Ground-state energy of soft matter in 5 dimensions with the flat-topped repulsion exp(−(r/1.08)⁸)

Identical classical particles lie in 5 dimensions at mean density 1, with the pair energy v(r) = exp(−(r/1.08)⁸). They may coincide. Bound e₀, the infimum of the energy per particle e over all periodic configurations, with any cell and any number of particles in it.

Bounds are rounded outwards (lower ones down, upper ones up). Unless stated otherwise, gaps come from the printed bounds, and shares of the gap are rounded so that they add up.

Poisson summation gives, for any smooth and rapidly falling radial h,
e = [ĥ(0) − h(0)]/2 + ½ Σ n (v − h)(r) + ½ Σ m ĥ(k),
where n is the mean number of partners at distance r, m ≥ 0 is the Bragg intensity at |k| > 0 (1 for each reciprocal vector of a lattice), and transforms use exp(−2πik·x). The first term is Cohn and Kumar's bound if h ≤ v and ĥ ≥ 0. Numerically v̂(0) = 6.934, and v̂ dips to −0.20 at k = 1.03, so h = v isn't allowed. The D₅* crystal has its first Bragg shell at 1.231, and putting that at the dip would take (1.231/1.03)⁵ = 2.4 particles per site.

The best trial crystal from a wider scan, and four of its rivals, with each pair on a site costing v(0) = 1. Both v and e use the unrounded r, and e covers all shells, with the tail bounded.
crystal | per site | first three r (n) on other sites | v(r) | e, at most
D₅ | 2 | 1.414 (80), 2 (180), 2.449 (480) | 0.000176, <10⁻¹², <10⁻¹² | 0.508
A₅⁺³ | 2 | 1.381 (60), 1.692 (60), 2.184 (264) | 0.000777, <10⁻¹², <10⁻¹² | 0.524
A₅⁺² | 2 | 1.351 (40), 1.56 (60), 2.064 (120) | 0.00249, 5.9×10⁻⁹, <10⁻¹² | 0.550
D₅ | 3 | 1.534 (120), 2.169 (270), 2.656 (720) | 6.6×10⁻⁸, <10⁻¹², <10⁻¹² | 1.001
A₅⁺³ | 3 | 1.498 (90), 1.835 (90), 2.368 (396) | 1.13×10⁻⁶, <10⁻¹², <10⁻¹² | 1.001
Thick alternating slabs of two crystals do better: D₅ with 2 per site (volume 0.84 per particle, e ≤ 0.558) and D₅ with 1 per site (volume 1.43 per particle, e ≤ 0.128). The lever rule gives them 43/59 and 16/59 of the particles, so e₀ ≤ 0.442.

A certificate of degree 3. With x = 0.8πr² and y = πk²/0.8, the transform takes x, x², x³ times e⁻ˣ to 2.5 − y, 8.75 − 7y + y², 39.375 − 47.25y + 13.5y² − y³ times 0.8^(−5/2) e⁻ʸ. So
h = (0.995 + 0.132x + 0.0361x² − 0.022x³) e⁻ˣ has
ĥ = 0.8^(−5/2) (0.774625 + 0.6548y − 0.2609y² + 0.022y³) e⁻ʸ.
Interval arithmetic proves h ≤ v and ĥ ≥ 0. It's nearly tight at r = 0 (v = 1.000, h = 0.9950), r = 1.35 (v = 0.002579, h = 0.002489) and k = 1.27 (ĥ = 0.00014). With ĥ(0) = 1.3532 it gives e₀ ≥ 0.17.

Higher degrees, verified in the same way, with the best of five widths. Gaps are relative to the upper bound. The shells (uncertified) are the first with a weight over 0.001 in the relaxed optimum, the cheapest n, m ≥ 0 that obey Poisson's formula to that degree. No configuration need have them.
degree | x/πr² | r (n) | k (m) | lower bound | gap | seconds (for that width)
3 | 0.8 | 0 (0.2), 1.354 (76.6) | 1.267 (69.2) | 0.187 | 58% | 0.03
7 | 0.8 | 0 (0.39), 1.352 (69.8), 2.111 (393) | 1.187 (50.5), 1.862 (306) | 0.276 | 38% | 0.04
15 | 1.2 | 0 (0.42), 1.352 (68.9), 2.058 (289) | 1.177 (48.7), 1.79 (203) | 0.289 | 35% | 0.08
27 | 1.2 | 0 (0.42), 1.352 (68.8), 2.053 (280) | 1.176 (48.6), 1.786 (198) | 0.290 | 34% | 0.1
41 | 2 | 0 (0.42), 1.352 (68.8), 2.053 (280) | 1.176 (48.6), 1.786 (198) | 0.290 | 34% | 0.3
So 0.290 ≤ e₀ ≤ 0.442.

The gap, from unrounded values, shell by shell in the best trial state (within a slab, m is multiplied by its density):
crystal, per site | shell | n or m | share of gap
D₅, 2 | r = 0 | 1 | under 0.1%
D₅, 2 | r = 1.366 | 80 | 2.8%
D₅, 2 | k = 1.035 | 11.9 | 27.9%
D₅, 2 | k = 1.158 | 38.1 | 0.8%
D₅, 1 | r = 1.322 | 40 | 4.0%
D₅, 1 | r = 1.87 | 90 | 2.7%
D₅, 1 | k = 1.069 | 6.99 | 3.0%
D₅, 1 | k = 1.196 | 22.4 | 0.1%
The density difference between the slabs, which is intensity near k = 0, supplies 30.0%. Farther shells supply 28.7%.

The last h also proves e₀ ≥ 0.79ρ − 0.5 at every density ρ. If no two particles are closer than r₀, h ≤ v is only needed beyond it, and degree 41 gives e ≥ 0.337 for r₀ = 0.3, e ≥ 0.433 for r₀ = 0.5 and e ≥ 0.591 for r₀ = 0.7. So no configuration that keeps all particles 0.7 apart can reach e₀.